Delsarte–Yudin and Cohn–Woo three-point bounds for 40 particles on the sphere S¹² with the Gaussian core exp(−1.5r²)

N = 40 classical particles lie on the unit sphere in ℝ¹³, and r is the chord between two. The energy E sums exp(−1.5r²) over all 780 pairs, and E₀ is its minimum.

Bounds are rounded outwards (lower ones down, upper ones up). The percentages that pairs and triples leave or close come from the printed bounds, and shares of the slack are rounded so that they add up.

With t = x·y = 1 − r²/2, a pair has f(t) = exp(3t − 3). The zonal polynomials of S¹² are P₁ = t, P₂ = (13t² − 1)/12, P₃ = (5t³ − t)/4, P₄ = (85t⁴ − 30t² + 1)/56, … By the addition theorem, each structure factor S_k = 1 + (1/20) Σ_pairs P_k(t) is a sum of squares. For h = Σ c_k P_k,
E = 800 c₀ − 20 h(1) + Σ_pairs (f − h) + 20 Σ_(k≥1) c_k S_k,
so E₀ ≥ 800 c₀ − 20 h(1) if h ≤ f and c₁, c₂, … ≥ 0.

Where should h touch f? The uniform moments are ⟨t^j⟩ = 0, 1/13, 0, 1/65, … If S₁ to S_m vanished, a particle's 39 partners would have Σ t^j = 40⟨t^j⟩ − 1 = −1, 27/13, −1, −5/13, … up to j = m. Rule m, the Gauss or Radau quadrature for these sums, puts w partners at each root t of a polynomial. As f's derivatives are nonnegative, its Hermite interpolant there is an h ≤ f. Each has c_k ≥ 0, and proves E₀ ≥ 20 Σ w f. The last column is the rule's own 1 + Σ w P_(m+1)(t), which no real configuration can make negative. All entries are calculated from the unrounded t and w.
m | polynomial | t (w) | f(t) | lower bound | S_(m+1)
1 | 39t + 1 | −1/39 (39) | 0.04610 | 35.95 | −2.2
2 | (t + 1)(247t − 7) | −1 (2.05), 0.028 (36.95) | 0.002479, 0.05421 | 40.16 | −1.3
3 | 169t² + 78t − 7 | −7/13 (6.5), 1/13 (32.5) | 0.009898, 0.06271 | 42.048 | 1.4
At m = 4, the rule has a root outside (−1, 1). Rule 3 has S₅ = 1.4, S₆ = 0.79, S₇ = 0.92, S₈ = 1.1, S₉ = 1.0, and nothing negative up to k = 16, so by duality those degrees add nothing.

For an explicit h of degree 3, round the nodes to −0.5, −0.5, 0.1, 0.1 (doubled where h is tangent). Calculated unrounded and shown to 6 decimals, f's divided differences are
order 0: 0.011109, 0.011109, 0.067206, 0.067206
order 1: 0.033327, 0.093494, 0.201617
order 2: 0.100279, 0.180204
order 3: 0.133209
h = 0.011109 + 0.033327(t + 0.5) + 0.100279(t + 0.5)² + 0.133209(t + 0.5)²(t − 0.1)
= 0.049512 + 0.153587t + 0.220167t² + 0.133209t³
= 0.066448 + 0.180229 P₁ + 0.203231 P₂ + 0.106567 P₃.
Here f − h = (t + 0.5)²(t − 0.1)² f⁽⁴⁾(ξ)/24 ≥ 0, h(1) = 0.5565 and E₀ ≥ 42.02.

Could real particles follow rule 3? Call its shells A, B. The polynomials ℓ_a = Σ ℓ_ak P_k that are 1 on shell a and 0 on the others are 0.125 − 1.625 P₁, 0.875 + 1.625 P₁. Sums of their products would be uniform averages, so a pair in shell c, at t, would carry 40 Σ ℓ_ak ℓ_bk P_k(t)/n_k − ℓ_a(1)δ_bc − ℓ_b(1)δ_ac triangles with the other sides a and b, where n_k = 1, 13 counts harmonics. The table uses the unrounded t and ℓ.
ab on c | Gram determinant | count
AA on A | −0.182 | −0.75
AB on A | 0.459 | 6.25
BB on A | 0.692 | 26.25
AA on B | 0.459 | 1.25
AB on B | 0.692 | 5.25
BB on B | 0.983 | 26.25
The count is negative for AA on A. About one particle, each of its B partners would see others at azimuthal cosines −0.548 (×5.25), 0.071 (×26.25), so (from the unrounded values) their structure factors on S¹¹ would start 0, 0, 0.19, 1.4, 1.33, 0.78.

For three distinct particles x, y, z let u = x·y, v = x·z, p = y·z − uv and q = (1 − u²)(1 − v²). The zonal polynomials of the azimuths about x become Q₀ = 1, Q₁ = p, Q₂ = (12p² − q)/11, Q₃ = (14p³ − 3pq)/11, Q₄ = (224p⁴ − 84p²q + 3q²)/143, Q₅ = (288p⁵ − 160p³q + 15pq²)/143, … Averaged over triples, M_k[i, j] = 38⟨u^i v^j Q_k⟩ + ⟨u^(i+j) (1 − u²)^k⟩ is positive semidefinite, by the same addition theorem, and the Gram determinant requires q ≥ p². A semidefinite program adds this up to total degree D, and interval arithmetic verifies its bound.
D | moments | nearest shells t (w) with w > 0.06, uncertified | lower bound | seconds
6 | 22 | −1 (0.1), −0.53 (6.3), −0.004 (6.3), 0.09 (26.3) | 42.102 | 0.2
8 | 40 | −0.61 (4.1), −0.27 (4.1), 0.08 (30.6), 0.51 (0.1) | 42.287 | 0.3
10 | 66 | −0.64 (3.8), −0.31 (1.4), −0.01 (22.1), 0.17 (11.6) | 42.3597 | 0.5
12 | 101 | −0.62 (4.4), 0 (26.2), 0.21 (8.4) | 42.3738 | 3.1
14 | 146 | −0.62 (4.4), 0 (26.2), 0.21 (8.4) | no gain | 8.4
16 | 203 | −0.62 (4.4), 0 (26.2), 0.21 (8.4) | no gain | 29

The best of 1000 numerical descents has, numerically, 2 kinds of site (24 + 16). Its pairs lie at t = −0.745 (×24), −3/5 (×40), −0.509 (×24), 0 (×528), 0.019 (×12), 1/5 (×80), 0.236 (×24), 0.255 (×48), where f = 0.005323, 0.008230, 0.01080, 0.04979, 0.05271, 0.09072, 0.1010, 0.1069 (at the unrounded t). Its verified energy gives 42.3738 ≤ E₀ ≤ 42.4491. Random positions average 54.48, so the correlation energy (the amount that the upper bound saves) is 12.03. Pairs alone leave 3.3% of the correlation energy. Triples close 13.5% of that at D = 6, 59.6% at D = 8, 77.7% at D = 10, 81.2% at D = 12, 81.2% at D = 14 and 81.2% at D = 16, leaving 0.63%.

At D = 8 the gain over pairs (uncertified) falls to 54% without M₀, 21% without M₁ and 52% without M₂. It stays above 95% without any one of q ≥ p², M₃ and M₄. At D = 12, S₁ to S₅ are 0, 0.0021, 0, 1.6, 1.1 in the relaxed optimum (where 0 means under 10⁻⁴) and 0, 0.0040, 0, 1.7, 1.0 in the trial. On the trial, the certificate's slack comes from penalized triangles (62%), M₂ (21%), M₃ (14%) and smaller terms (3%). No pair's slack can exceed the gap, so interval bounds on it show that a ground state has every r in [0, 0.32] or [0.71, 2].